Casimir inequalities for a spin-½ Heisenberg strip with five sites, three triangles and one pendant spin per cell

Each cell n ∈ ℤ has spins aₙ, bₙ, cₙ, dₙ and fₙ of length ½ (ħ = 1), and

H = Σₙ [4 (aₙ·bₙ + aₙ·cₙ + bₙ·cₙ + aₙ·dₙ + bₙ·dₙ + dₙ·aₙ₊₁ + dₙ·bₙ₊₁) + dₙ·fₙ].

Bound the ground-state energy per cell, e, in exact rationals by adding angular momenta.

Bounds and percentage ranges are rounded outwards (lower ends down, upper ends up), but a fraction's decimal after ≈ is rounded to the nearest. The gap and percentages come from the printed bounds.

Averaged over n, let x = ⟨aₙ·bₙ⟩, y = ⟨aₙ·cₙ + bₙ·cₙ⟩/2, z = ⟨aₙ·dₙ + bₙ·dₙ + dₙ·aₙ₊₁ + dₙ·bₙ₊₁⟩/4 and u = ⟨dₙ·fₙ⟩, so that e = 4x + 8y + 16z + u. A block here is two groups of spins, with one coupling inside each and one between them. The pairs in a group of total length A add up to [A(A + 1) − Σs(s + 1)]/2, and groups of lengths A ≥ B have a scalar product in [−B(A + 1), AB]. A block's lowest level, averaged over its images under the lattice's symmetries, is a linear inequality on the means, and a linear program combines these.

Single bonds give x ≥ −3/4, y ≥ −3/4, z ≥ −3/4 and u ≥ −3/4, so e ≥ −3 − 6 − 12 − 3/4 = −87/4 = −21.75.

Blocks of three spins:
- (a₁ + b₁ + c₁)² ≥ 3/4 (spin ½ or more) puts its three pairs' sum at or above (3/4 − 3×3/4)/2, so x + 2y ≥ −3/4 (the last optimum had −9/4).
- d₁·(a₁ + b₁) ≥ −½×(1 + 1), so z ≥ −1/2 (was −3/4).
- d₁·(f₁ + a₂) ≥ −½×(1 + 1), so z + u ≥ −1 (was −3/2).
Then e = 4(x + 2y) + 15z + (z + u) ≥ −3 − 15/2 − 1 = −23/2 = −11.5. An optimal point is x = 1/4, y = −1/2, z = −1/2, u = −1/2.

Blocks of four spins:
- d₁·(a₁ + b₁ + a₂) ≥ −½×(3/2 + 1), so z ≥ −5/12 (was −1/2).
- d₁·(f₁ + a₂ + b₂) ≥ −½×(3/2 + 1), so 2z + u ≥ −5/4 (was −3/2).
Then e = 4(x + 2y) + 14z + (2z + u) ≥ −3 − 35/6 − 5/4 = −121/12 ≈ −10.0833. An optimal point is x = 1/12, y = −5/12, z = −5/12, u = −5/12.

Blocks of five spins:
- d₁·(a₁ + b₁ + a₂ + b₂) ≥ −½×(2 + 1), so z ≥ −3/8 (was −5/12).
- d₁·(a₁ + b₁ + f₁ + a₂) ≥ −½×(2 + 1), so 3z + u ≥ −3/2 (was −5/3).
Then e = 4(x + 2y) + 13z + (3z + u) ≥ −3 − 39/8 − 3/2 = −75/8 = −9.375. An optimal point is x = 1/4, y = −1/2, z = −3/8, u = −3/8.

Blocks of six spins:
- d₁·(a₁ + b₁ + f₁ + a₂ + b₂) ≥ −½×(5/2 + 1), so 4z + u ≥ −7/4 (was −15/8).
Then e = 4(x + 2y) + 12z + (4z + u) ≥ −3 − 9/2 − 7/4 = −37/4 = −9.25. An optimal point is x = 1/4, y = −1/2, z = −3/8, u = −1/4.

All two-group blocks of up to six among seven consecutive spins (ordered a₁, b₁, c₁, d₁, f₁, a₂, …), with 16 unknowns, stay at −37/4.

From above, take products of blocks in which two groups at full length are coupled to their least total spin. The projection theorem gives the moments, and a bond between blocks has their product. Periods of 1 and 2 cells were searched.
- Single spins, repeated every cell: point a₁, b₁, f₁ up and c₁, d₁ down. Then x = 1/4, y = −1/4, z = −1/4 and u = −1/4, so e ≤ −21/4 = −5.25.
- Pairs, repeated every cell: couple b₁ with c₁ to a singlet, so that ⟨b₁·c₁⟩ = −3/4; likewise d₁ with a₂; point f₁ up. Then x = 0, y = (−3/4 + 0)/2 = −3/8, z = (3×0 − 3/4)/4 = −3/16 and u = 0, so e ≤ −6.
- Up to five spins, repeated every cell: couple a₁ + b₁ (spin 1) with c₁ + d₁ (spin 1) to a singlet, so that, for example, ⟨a₁·c₁⟩ = −1/2; point f₁ up. Then x = 1/4, y = −1/2, z = (−2×1/2 + 2×0)/4 = −1/4 and u = 0, so e ≤ −7.

Numerically, locally translation-invariant density matrices on 11 spins certify e ≥ −8.484 (0.7 s for the best cluster tried), and a matrix-product state of bond dimension 32 certifies e ≤ −8.244 (0.6 s). The gap between the rational bounds −37/4 and −7 is 2.25, about 27% of |e| ≈ 8.244. By the numerical bounds, the rational lower bound's own error is 34 to 45% of that gap.

The matrix-product state has x = 0.2500, y = −0.4680, z = −0.3316 and u = −0.1953 (uncertified). Its excess over −37/4 is the sum of each inequality's slack times its multiplier:

inequality | slack | multiplier | product
x + 2y ≥ −3/4 | 0.0640 | 4 | 0.2560
z ≥ −3/8 | 0.0434 | 12 | 0.5208
4z + u ≥ −7/4 | 0.2283 | 1 | 0.2283

These products, from the rounded means, add up to 1.0051.

With coupling J on the u bonds, e = 4x + 8y + 16z + Ju. The inequalities above give:

J | optimal x, y, z, u | e ≥
0 to 4 | 1/4, −1/2, −3/8, −1/4 | −9 − (1/4)J
4 to 16 | −1/12, −1/3, −1/4, −3/4 | −7 − (3/4)J